Nine impenetrable particles of unequal masses

Point particles of masses 3, 3, 3, 3, 6, 4, 6, 4 and 4 keep that order in a hard box of length 1. H = −Σ(1/mᵢ)∂ᵢ², and ψ vanishes at every contact, so this is a billiard in a 9-simplex. Bound its ground energy E, in units of π².

Bounds are rounded outwards (lower ones down, upper ones up). Percentages come from the printed bounds.

Equal masses m are free fermions with E = 285/m, and adding mass lowers E, so 95/2 ≤ E ≤ 95.

Let s₀, …, s₉ be the gaps. Their product φ is positive, and its local energy Hφ/φ, whose minimum is a lower bound (Barta), is 2/(3s₀s₁) + 2/(3s₁s₂) + 2/(3s₂s₃) + 2/(3s₃s₄) + 1/(3s₄s₅) + 1/(2s₅s₆) + 1/(3s₆s₇) + 1/(2s₇s₈) + 1/(2s₈s₉). Apply AM–GM with the weights (8, 6, 6, 7, 4, 6, 4, 5, 7)/53. The resulting monomial is least at s = (8, 14, 12, 13, 11, 10, 10, 9, 12, 7)/106, so π²E ≥ 8×53³/(7⁷·8⁸·9⁹·10²⁰·11¹¹·12²⁴·13¹³·14¹⁴·18¹²·20⁵·21⁷·24²²·28⁷)^(1/53), or E ≥ 46.54.

Dropping the kinetic energy of every (k + 1)-th particle turns it into a wall that may stand anywhere. A block between walls costs e/length², and by Hölder the blocks together cost at least (Σ∛e)³. Unequal blocks are triangles and tetrahedra, certified by finite elements. Their e and all cube roots are rounded down.

k | frozen particles | blocks' masses and e | cost
1 | 1, 3, 5, 7, 9 | (3) 1/3; (3) 1/3; (4) 1/4; (4) 1/4 | (0.693 + 0.693 + 0.629 + 0.629)³ ≥ 18.48
1 | 2, 4, 6, 8 | (3) 1/3; (3) 1/3; (6) 1/6; (6) 1/6; (4) 1/4 | (0.693 + 0.693 + 0.550 + 0.550 + 0.629)³ ≥ 30.22
2 | 1, 4, 7 | (3, 3) 5/3; (6, 4) 1.031; (4, 4) 5/4 | (1.185 + 1.010 + 1.077)³ ≥ 35.02
2 | 2, 5, 8 | (3) 1/3; (3, 3) 5/3; (4, 6) 1.031; (4) 1/4 | (0.693 + 1.185 + 1.010 + 0.629)³ ≥ 43.50
2 | 3, 6, 9 | (3, 3) 5/3; (3, 6) 1.214; (6, 4) 1.031 | (1.185 + 1.066 + 1.010)³ ≥ 34.67
3 | 1, 5, 9 | (3, 3, 3) 14/3; (4, 6, 4) 3.132 | (1.671 + 1.463)³ ≥ 30.78
3 | 2, 6 | (3) 1/3; (3, 3, 6) 3.752; (6, 4, 4) 3.062 | (0.693 + 1.553 + 1.452)³ ≥ 50.57
3 | 3, 7 | (3, 3) 5/3; (3, 6, 4) 3.506; (4, 4) 5/4 | (1.185 + 1.519 + 1.077)³ ≥ 54.05
3 | 4, 8 | (3, 3, 3) 14/3; (6, 4, 6) 2.662; (4) 1/4 | (1.671 + 1.385 + 0.629)³ ≥ 50.03

Each particle moves in k of its k + 1 rows, so E ≥ 18.48 + 30.22 ≥ 48.70, E ≥ (35.02 + 43.50 + 34.67)/2 ≥ 56.59 and E ≥ (30.78 + 50.57 + 54.05 + 50.03)/3 ≥ 61.81. From above, try Πsᵃ, with a power a for each gap.

gap | adjacent Σ1/m | a | Σ(1/m)/(2a − 1) | mean s
s₀ | 1/3 | 5/4 | 2/9 | 3.5/40.5 = 0.086
s₁ | 1/3 + 1/3 = 2/3 | 7/4 | 4/15 | 4.5/40.5 = 0.111
s₂ | 1/3 + 1/3 = 2/3 | 7/4 | 4/15 | 4.5/40.5 = 0.111
s₃ | 1/3 + 1/3 = 2/3 | 7/4 | 4/15 | 4.5/40.5 = 0.111
s₄ | 1/3 + 1/6 = 1/2 | 3/2 | 1/4 | 4/40.5 = 0.099
s₅ | 1/6 + 1/4 = 5/12 | 3/2 | 5/24 | 4/40.5 = 0.099
s₆ | 1/4 + 1/6 = 5/12 | 3/2 | 5/24 | 4/40.5 = 0.099
s₇ | 1/6 + 1/4 = 5/12 | 3/2 | 5/24 | 4/40.5 = 0.099
s₈ | 1/4 + 1/4 = 1/2 | 3/2 | 1/4 | 4/40.5 = 0.099
s₉ | 1/4 | 5/4 | 1/6 | 3.5/40.5 = 0.086

With Σ(2a + 1) = 40.5 and the fourth column's sum, Dirichlet's integral gives π²E ≤ 39.5×38.5×(833/360)/4. A polynomial factor improves on it:

degree | terms | E ≤ | excess over 61.81 | time
0 | 1 | 89.14 | 44% | 5 ms
1 | 10 | 88.80 | 44% | 5 ms
2 | 55 | 82.42 | 33% | 9 ms
3 | 220 | 80.90 | 31% | 70 ms

So 61.81 ≤ E ≤ 80.90, where the lower bound is that of k = 3. The last trial state has the mean gaps (0.089, 0.113, 0.114, 0.114, 0.102, 0.096, 0.096, 0.096, 0.100, 0.080).